Magnetization steps of spins 1 on a 9-site fragment of the face-centred cubic lattice

All 9 sites have spin s = 1. H = Σ J Sᵢ·Sⱼ over 14 bonds:
J = 1 on 1–2, 1–4, 1–5, 1–7, 2–4, 2–5, 3–5, 3–9, 4–6, 4–7, 4–8, 5–7, 5–9, 6–8
Bound the lowest energy E(S) of each total spin. With M the total Sᶻ, which M are provably the ground state's in H − hM?

Bounds on E(S) are rounded outwards (lower ones down, upper ones up), and the largest ε is rounded up. Gaps, steps and percentages come from the printed numbers.

The polarized state has E(9) = 14×1 = 14. A magnon Σ uᵢS⁻ᵢ lowers this by ε if εuᵢ = Σⱼ J sⱼ(uᵢ − uⱼ). Here Σⱼ J sⱼ is 4 on {1}, 3 on {2,7}, 2 on {3,6,8,9} and 5 on {4,5}, which leads to ε(ε − 3)³(ε − 5)(ε² − 6ε + 3)(ε² − 8ε + 9) = 0. The largest ε is the top root of ε² − 8ε + 9, just under 6.6458. With each spin split into 2s spins 1/2, magnons are bosons whose hard cores and SᶻSᶻ repulsion (J > 0) only raise the energy, so E(9 − k) ≥ 14 − 6.6458k, and ε is the saturation field.

For S = 5, split H − 2.2M into solvable pieces, whose minima add up to a lower bound. S(A) sums the spins on the sites A, and a ⊗ b → c gives the sizes of two spins and of their sum. M′ is a piece's own M:
  0.5 S₃·S₉ − M′ is least at 1 ⊗ 1 → 1: 0.5×(−1) − 1×1 = −1.5; likewise S₆·S₈
  0.2 S₁·S(2,7) − 0.6M′ is least at 1 ⊗ 2 → 2: 0.2×(−1) − 0.6×2 = −1.4
  0.1 S₄·S(2,6,7) − 0.2M′ is least at 1 ⊗ 3 → 2: 0.1×(−4) − 0.2×2 = −0.8; likewise S₄·S(2,7,8), S₅·S(2,3,7) and S₅·S(2,7,9)
  0.2 S₄·S(2,6,7,8) is least at 1 ⊗ 4 → 3: 0.2×(−5) = −1; likewise S₅·S(2,3,7,9)
  0.2 S₄·S(1,2,6,7,8) is least at 1 ⊗ 5 → 4: 0.2×(−6) = −1.2; likewise S₅·S(1,2,3,7,9)
  0.2 S(1,2,4)² − 0.4M′ is least at spin 0: 0.2×0 − 0.4×0 = 0; likewise S(1,2,5)², S(1,4,7)² and S(1,5,7)²
  0.25 S(3,5,9)² − M′ is least at spin 1: 0.25×2 − 1×1 = −0.5; likewise S(4,6,8)²
Bonds in several pieces get their full J: 2×0.4 + 0.2 = 1 on 1–2, 1–4; 0.4 + 2×0.2 + 2×0.1 = 1 on 2–4; 0.5 + 2×0.2 + 0.1 = 1 on 3–5; 2×0.5 = 1 on 3–9 (and bonds equivalent by symmetry). The pieces' fields total 0.6 + 4×0.4 = 2.2 on 1; 0.6 + 2×0.4 + 4×0.2 = 2.2 on 2, 7; 2×1 + 0.2 = 2.2 on 3, 6, 8, 9; 1 + 2×0.4 + 2×0.2 = 2.2 on 4, 5. Subtract the squares' s(s+1) terms, 7.8. The sum is −2×1.5 − 1.4 − 4×0.8 − 2×1 − 2×1.2 − 2×0.5 − 7.8 = −20.8, so at M = S, E(S) ≥ −20.8 + 2.2S.

A moment bound minimizes ⟨H⟩ requiring only ⟨O†O⟩ ≥ 0 for spin polynomials O of a given degree (at degree 3, scalars and vectors on connected sites), and that S² acts as S(S+1) in the moments used. From degree 2 it also uses two facts about a sector's lowest state: ⟨[H, Sᵢ·Sⱼ×Sₖ]⟩ = 0, and ⟨[O, [H, O]]⟩ ≥ 0 for O = Σ c Sᵢ·Sⱼ. At S = 5 the sizes are 11 (<0.1 s), 131 (<0.1 s) and 436 (0.3 s) moments. Certified bounds on E(S), with the pieces retuned for each S:
S | multiplets | magnons ≥ | pieces ≥ | degree 1 ≥ | degree 2 ≥ | degree 3 ≥ | trial ≤
8 | 8 | 7.354 | 7.000 | −4.360 | 7.280 | 7.354 | 7.355
7 | 36 | 0.708 | 0.000 | −9.927 | 1.406 | 1.500 | 1.505
6 | 111 | −5.938 | −5.000 | −12.777 | −3.658 | −3.567 | −3.561
5 | 258 | −12.584 | −9.778 | −13.831 | −7.927 | −7.920 | −7.918
4 | 468 | −19.229 | −11.966 | −14.550 | −9.290 | −9.036 | −8.912
3 | 672 | −25.875 | −13.572 | −14.933 | −10.281 | −10.024 | −9.922
2 | 750 | −32.521 | −15.000 | −14.977 | −10.930 | −10.886 | −10.883
1 | 603 | −39.167 | −15.000 | −14.667 | −11.236 | −10.904 | −10.870
0 | 232 | −45.813 | −15.000 | −13.667 | −11.198 | −11.001 | −10.999

Relative to the spectrum's width, about 14 + 10.999 = 24.999, the worst gaps to the trial energies are 139% for magnons (at S = 0), 17% for pieces (at S = 1), 47% for degree 1 (at S = 8), 1.5% for degree 2 (at S = 4) and 0.50% for degree 3 (at S = 4).

M = S is lowest wherever its trial energy − hS is below the lower bound − hS′ of every other spin S′. That proves these steps below saturation, with their ends rounded inwards:
  M = 0 between h = 0 and (−10.886 + 10.999)/2 ≈ 0.056
  M = 2 between h = (−10.883 + 11.001)/2 = 0.059 and −10.024 + 10.883 = 0.859
  M = 5 between h = −7.918 + 9.036 = 1.118 and −3.567 + 7.918 = 4.351
  M = 6 between h = −3.561 + 7.92 = 4.359 and 1.5 + 3.561 = 5.061
  M = 7 between h = 1.505 + 3.567 = 5.072 and 7.354 − 1.505 = 5.849
  M = 8 between h = 7.355 − 1.5 = 5.855 and 14 − 7.355 = 6.645
The widest of these, at 5/9 of the full M, spans 49% of the saturation field. With the upper and lower bounds swapped, the same test shows that S = 1 is never lowest at any h ≥ 0. The table leaves M = 3 and 4 undecided.